Lowest level of a dodecomino with free, hard and attractive walls

· · A B ·
· · C D E
· F G H ·
I J K L ·

In the union of these 12 unit squares, a particle has the energy ∫|∇ψ|² + ∮αψ², so that ∂ψ/∂n + αψ = 0 on the boundary. Here α = −0.5 along the left of F; α = ∞ (hard, ψ = 0) along the right of HL; and α = 0 (free, or Neumann) on every other wall. Bound the lowest eigenvalue λ, in the continuum, and decide its sign. How does λ respond to a change of one wall?

Bounds are rounded outwards (lower ones down, upper ones up). Gaps come from the printed numbers.

Along a straight run of squares, the energy per unit probability is at least the lowest level of an interval with the same length and end coefficients.

direction | runs | length | α at the ends | level ≥
along x | AB | 2 | 0, 0 | 0
along x | CDE | 3 | 0, 0 | 0
along x | FGH | 3 | −0.5, ∞ | −0.1843
along x | IJKL | 4 | 0, ∞ | 0.1542
along y | ACGK, BDHL | 4 | 0, 0 | 0
along y | E, I | 1 | 0, 0 | 0
along y | FJ | 2 | 0, 0 | 0

No square's two runs are cheaper than F's, so slicing gives λ ≥ −0.1843.

From above, try a piecewise bilinear ψ with these corner values:

 ·  ·  5  5  5  ·
 ·  ·  6  5  3  1
 · 18  9  5  0  2
15 15 10  5  0  ·
15 14 10  5  0  ·

Summed over A to L, ∫|∇ψ|² = (4 + 16 + 60 + 96 + 22 + 316 + 124 + 150 + 4 + 124 + 150 + 150)/6 = 608/3 and ∫ψ² = (994 + 736 + 1434 + 426 + 88 + 6238 + 1954 + 300 + 7834 + 5464 + 2100 + 300)/36 = 6967/9. The integral of ψ² is 273 where α = −0.5. So λ ≤ 1191/13934 ≤ 0.08548.

Hersch's method gives each shared edge its own number p, and adds p∫ψ² over that edge to the energy on one side and −p∫ψ² on the other, which changes nothing in total. Each square then separates into intervals with these Robin coefficients at their ends (α at walls), and λ is at least the lowest square's level. The table gives each interval's two coefficients and its ground state, with rounded constants and coordinates measured within the square, and adds up the exact levels, each rounded down.

square | x ends: ground state | y ends: ground state | level ≥
A | (0, 0.04): cos(0.199x) | (0, 0): 1 | 0.0394
B | (−0.04, 0): cosh(0.201(1−x)) | (0.08, 0): cos(0.279(1−y)) | −0.0406 + 0.0779 = 0.0373
C | (0, 0.34): cos(0.552x) | (−0.25, 0): cosh(0.522(1−y)) | 0.3047 − 0.2723 = 0.0324
D | (−0.34, −0.04): cosh(0.646(1−x) − 0.062) | (0.68, −0.08): cos(0.673y − 0.79) | −0.4180 + 0.4522 = 0.0342
E | (0.04, 0): cos(0.199(1−x)) | (0, 0): 1 | 0.0394
F | (−0.5, 0.57): sinh(0.458(1−x) + 1.1) | (0.27, 0): cos(0.497(1−y)) | −0.2102 + 0.2473 = 0.0371
G | (−0.57, 0.67): sinh(0.522(1−x) + 1.0) | (0.07, 0.25): cos(0.552y − 0.13) | −0.2730 + 0.3043 = 0.0313
H | (−0.67, ∞): sin(0.963(1−x)) | (−0.02, −0.68): cosh(0.938y − 0.021) | 0.9271 − 0.8808 = 0.0463
I | (0, 0.04): cos(0.199x) | (0, 0): 1 | 0.0394
J | (−0.04, 0.43): cos(0.574x + 0.070) | (0, −0.27): cosh(0.544y) | 0.3290 − 0.2962 = 0.0328
K | (−0.43, 0.99): sin(0.336(1−x) + 0.33) | (0, −0.07): cosh(0.268y) | 0.1130 − 0.0717 = 0.0413
L | (−0.99, ∞): sin(0.173(1−x)) | (0, 0.02): cos(0.141y) | 0.0299 + 0.0198 = 0.0497

Hence λ ≥ 0.0313, set by G. Subdividing tightens this. Each row below uses the optimal p on its grid for the lower bound, and Rayleigh–Ritz with piecewise biquadratic functions for the upper one. The best trial state's kinetic energy is 0.248. Graded parts grow as 1:3:5:… from both ends.

parts per side | numbers p | functions | lower | upper | gap/kinetic energy | time
1 | 15 | 62 | 0.0369 | 0.0702 | 13% | 8 ms
2 equal | 78 | 220 | 0.0483 | 0.0668 | 7.5% | 20 ms
4 graded | 348 | 824 | 0.0563 | 0.0639 | 3.1% | 40 ms
8 graded | 1464 | 3184 | 0.0598 | 0.0628 | 1.2% | 0.2 s
16 graded | 6000 | 12512 | 0.0612 | 0.0624 | 0.48% | 0.7 s

The attraction is too weak to pull λ below zero, which the printed certificate is the first to prove.

With a single wall changed, the same two methods give these enclosures of λ, for seven of the twelve walls.

wall | α | lower | upper
right of HL | ∞ → 0 | −0.07156 | −0.07145
left of F | −0.5 → 0 | 0.1792 | 0.1826
top of E | 0 → ∞ | 0.0784 | 0.0798
bottom of IJKL | 0 → ∞ | 0.2928 | 0.3013
right of B | 0 → ∞ | 0.08708 | 0.08791
top of AB | 0 → ∞ | 0.09467 | 0.09532
left of AC | 0 → ∞ | 0.1771 | 0.1862